A three-state model of the quadrupole moment Θ_zz of bismuthine, bounded by hand

Bismuthine, BiH₃, has three equal bonds from Bi, spaced evenly about the z axis at the polar angle ∠HBiz, one of them in the yz plane. It has Bi–H = 1.81 Å and ∠HBiz = 55°. Take the Coulomb Hamiltonian Ĥ of 8 electrons (18 more are frozen) in 8 orbitals: 4a₁² 4e⁴ 5a₁² of Hartree–Fock (RHF) in def2-TZVP (whose core potential replaces a further 60 electrons, not counted in the labels), and the span of their 4 most occupied MP2 natural virtuals. A is the quadrupole moment Θ_zz, ½Σq(3z² − r²) over all charges q, about the centre of nuclear charge (in ea₀²).

Keep only the RHF determinant Φ and the normalized parts 4e² → 5e² of ĤΦ and 5a₁ → 6a₁ of AΦ. In that order, rounding defines a finite model. With rows separated by semicolons, the energy above Φ's, in 0.01 Eh, is
H = [0, 11, 0; 11, 86, 0; 0, 0, 50],
and A = −1.54 + 0.1B, with
B = [0, 0, 25; 0, −10, 0; 25, 0, 20].
Enclose ⟨B⟩ in the lowest eigenvector ψ of H, whose eigenvalue is E₀. Bounds are rounded outwards.

The bounds on s² and 2sΔ, and the second proof's energy U, are rounded up before they are used. Widths and the percentage come from the printed numbers.

Without its first row and column, H has Gershgorin discs that start at 86 and 50. By interlacing, its second eigenvalue is at least β = 50. The discs of B give −25 ≤ B ≤ 45. A trial vector with mean energy U and variance σ² is within an angle of ψ whose sine s obeys s² ≤ σ²/(σ² + (β − U)²). If B has mean b and variance Δ² in it, splitting ψ along and across it gives b − 2sΔ − s²(b + 25) ≤ ⟨B⟩ ≤ b + 2sΔ + s²(45 − b).

Φ itself has U = b = 0, σ² = 11² = 121 and Δ² = 25² = 625. So s² ≤ 121/(121 + 50²) ≈ 0.0462, 2sΔ ≤ 10.8, and ⟨B⟩ lies in [−12, 13].

First-order perturbation theory gives (1, −11/86, 0/50), and 20 times that rounds to v = (20, −3, 0). Then v·v = 409, Hv = (−33, −38, 0) and Bv = (0, 30, 500), so U = −546/409 ≈ −1.33496, σ² = 2533/409 − U² ≈ 4.4110, b = −90/409 ≈ −0.220 and Δ² = 250900/409 − b² ≈ 613.4. So s² ≤ 4.4110/(4.4110 + 51.335²) ≈ 0.00168, 2sΔ ≤ 2.04, and ⟨B⟩ lies in [−2.4, 1.9].

Correcting each entry but the first by its residual over H_ii − U gives (20, −3 + 42/87.3, 0/51.3), and 5 times that rounds to v = (100, −13, 0). Then v·v = 10169, Hv = (−143, −18, 0) and Bv = (0, 130, 2500), so U = −14066/10169 ≈ −1.383224, σ² = 20773/10169 − U² ≈ 0.12947, b = −1690/10169 ≈ −0.166 and Δ² = 6266900/10169 − b² ≈ 616.2. So s² ≤ 0.12947/(0.12947 + 51.383²) ≈ 4.91×10⁻⁵, 2sΔ ≤ 0.348, and ⟨B⟩ lies in [−0.52, 0.19].

Correcting each entry but the first by its residual over H_ii − U gives (100, −13 + 36/87.4, 0/51.4), and 5 times that rounds to v = (500, −63, 0). Then v·v = 253969, Hv = (−693, 82, 0) and Bv = (0, 630, 12500), so U = −351666/253969 ≈ −1.384680808, σ² = 486973/253969 − U² ≈ 0.00010962, b = −39690/253969 ≈ −0.156 and Δ² = 156646900/253969 − b² ≈ 616.8. So s² ≤ 0.00010962/(0.00010962 + 51.385²) ≈ 4.16×10⁻⁸, 2sΔ ≤ 0.0102, and ⟨B⟩ lies in [−0.167, −0.146].

A second proof needs no gap. If H + λB − L is positive, its mean in ψ gives λ⟨B⟩ ≥ L − E₀ ≥ L − U, with U = −1.38468 from the last v. Each L is just under the lowest eigenvalue of H + λB, found numerically, at the best of 12 round λ of each sign. For λ = 0.001 and L = −1.38486 that matrix is [1.38486, 11, 0.025; 11, 87.37486, 0; 0.025, 0, 51.40486]. Eliminating from the last row up, exactly but shown rounded, leaves [1.384848, 11; 11, 87.37486], and finally 1.384848 − 11²/87.37486 ≈ 1×10⁻⁵. All pivots are positive, so ⟨B⟩ ≥ (−1.38486 + 1.38468)/0.001 = −0.18.

For λ = −0.001 and L = −1.38455 that matrix is [1.38455, 11, −0.025; 11, 87.39455, 0; −0.025, 0, 51.36455]. Eliminating from the last row up, exactly but shown rounded, leaves [1.384538, 11; 11, 87.39455], and finally 1.384538 − 11²/87.39455 ≈ 1×10⁻⁵. All pivots are positive, so ⟨B⟩ ≤ (−1.38455 + 1.38468)/(−0.001) = −0.13.

The first proof's best interval is 2.4 times narrower than the second's. Together they put ⟨B⟩ in [−0.167, −0.146], and this model's ⟨A⟩ in [−1.5567, −1.5546] ea₀². Diagonalization (uncertified) gives E₀ = −1.38468, a second eigenvalue of 50.0 against β = 50, and ⟨B⟩ = −0.156, of whose size the width is 13%. With all ¹A′ states of these orbitals, ⟨A⟩ would be −1.42; the bounds cover neither the truncation nor the rounding.